Two spin-½ fermions on a ring with a lattice of two wells

Two spin-½ fermions (ħ = m = 1) move in the continuum on a ring of circumference 6, with −3 ≤ x ≤ 3, in the potential v(x) = −2 cos(πx/1.5). They have the Gaussian repulsion w(r) = 0.5 exp(−4r²) along the chord r = (6/π)|sin(πΔx/6)|. E is the lowest singlet without flux. What does a flux Φ of half a quantum do?

Bounds, including those on one-particle levels, are rounded outwards (lower ones down, upper ones up). Gaps come from the printed numbers.

The lowest one-particle levels are:
Φ | orbital | free wavenumber | energy to first order in v | certified at least
0 | 1 | 0 | 0 + 0 | −0.714
0 | 2, 3 | ±(1/3)π | 0.548 + 0 ± 1.000 | −0.634, 1.269
½ | 1, 2 | ±(1/6)π | 0.137 + 0 ± 0 | −0.676, −0.676
Dropping w gives E ≥ −2 × 0.714 = −1.428.

A preliminary trial state gives E ≤ −1.37. Bazley's inequality w ≥ P[P(w + c)⁻¹P]⁻¹P − c holds for any projection P and shift c > 0. If P keeps the orbital products with energy under the cutoff −1.37 + c, all others stay at or above −1.37, and a finite matrix gives the bound. For the orbitals (1,1) alone, ⟨w⟩ ≈ 0.115 would become 1/30.89 − 0.02 ≈ 0.012 at c = 0.02. The cutoff −1.35 keeps one singlet and gives −1.416. The final trial state's main configurations in the first eight orbitals have these uncertified weights.
orbitals | energy | in that matrix's lowest state | in the final trial state
(1,1) | −2 × 0.714 = −1.428 | 1.0000 | 0.7940
(2,2) | −2 × 0.634 = −1.268 | left out | 0.2059
all others | – | under 0.0005 | 0.0001

Rayleigh–Ritz gives upper bounds, and gaps are relative to w's effect, 0.0532.
c | cutoff | states | lower | upper | gap | time
0.02 | −1.35 | 1 | −1.42 | −1.31 | 207% | 0.11 s
2 | 0.63 | 4 | −1.3756 | −1.3743 | 2.4% | 0.11 s
5 | 3.63 | 11 | −1.37490 | −1.37451 | 0.73% | 0.10 s
10 | 8.63 | 29 | −1.374779 | −1.374694 | 0.16% | 0.11 s
30 | 28.63 | 90 | −1.3747530 | −1.3747516 | 0.0026% | 0.14 s
At the fixed cutoff 8.63, c = 0.5 gives −1.376010, c = 5 gives −1.374859, c = 10 gives −1.374779 and c = 11 gives only the omitted states' 8.63 − 11 = −2.37. Altogether −1.3747530 ≤ E ≤ −1.3747516.

The same method encloses the other states.
state | bound without w | main orbitals and weight | lower | upper | minus E
lowest triplet at Φ = 0 | −1.348 | (1,2), over 99% | −1.3472154 | −1.3472088 | [0.0275362, 0.0275442]
lowest singlet at Φ = ½ | −1.352 | degenerate | −1.3507169 | −1.3507164 | [0.0240347, 0.0240366]
lowest triplet at Φ = ½ | −1.352 | degenerate | −1.3512058 | −1.3512030 | [0.0235458, 0.0235500]
The flux raises the ground state by between 0.0235458 and 0.0235500. The ground state is a singlet at Φ = 0 and a triplet at Φ = ½.

Other repulsions give:
w | ground state at Φ = 0 | at Φ = ½ | shift
0.05 exp(−4r²) | singlet [−1.41730, −1.41729] | triplet [−1.35156, −1.35155] | [0.06573, 0.06575]
0.125 exp(−4r²) | singlet [−1.40451, −1.40450] | triplet [−1.35150, −1.35149] | [0.05300, 0.05302]
0.25 exp(−4r²) | singlet [−1.38989, −1.38988] | triplet [−1.35140, −1.35139] | [0.03848, 0.03850]
0.75 exp(−4r²) | singlet [−1.36758, −1.36757] | triplet [−1.35102, −1.35101] | [0.01655, 0.01657]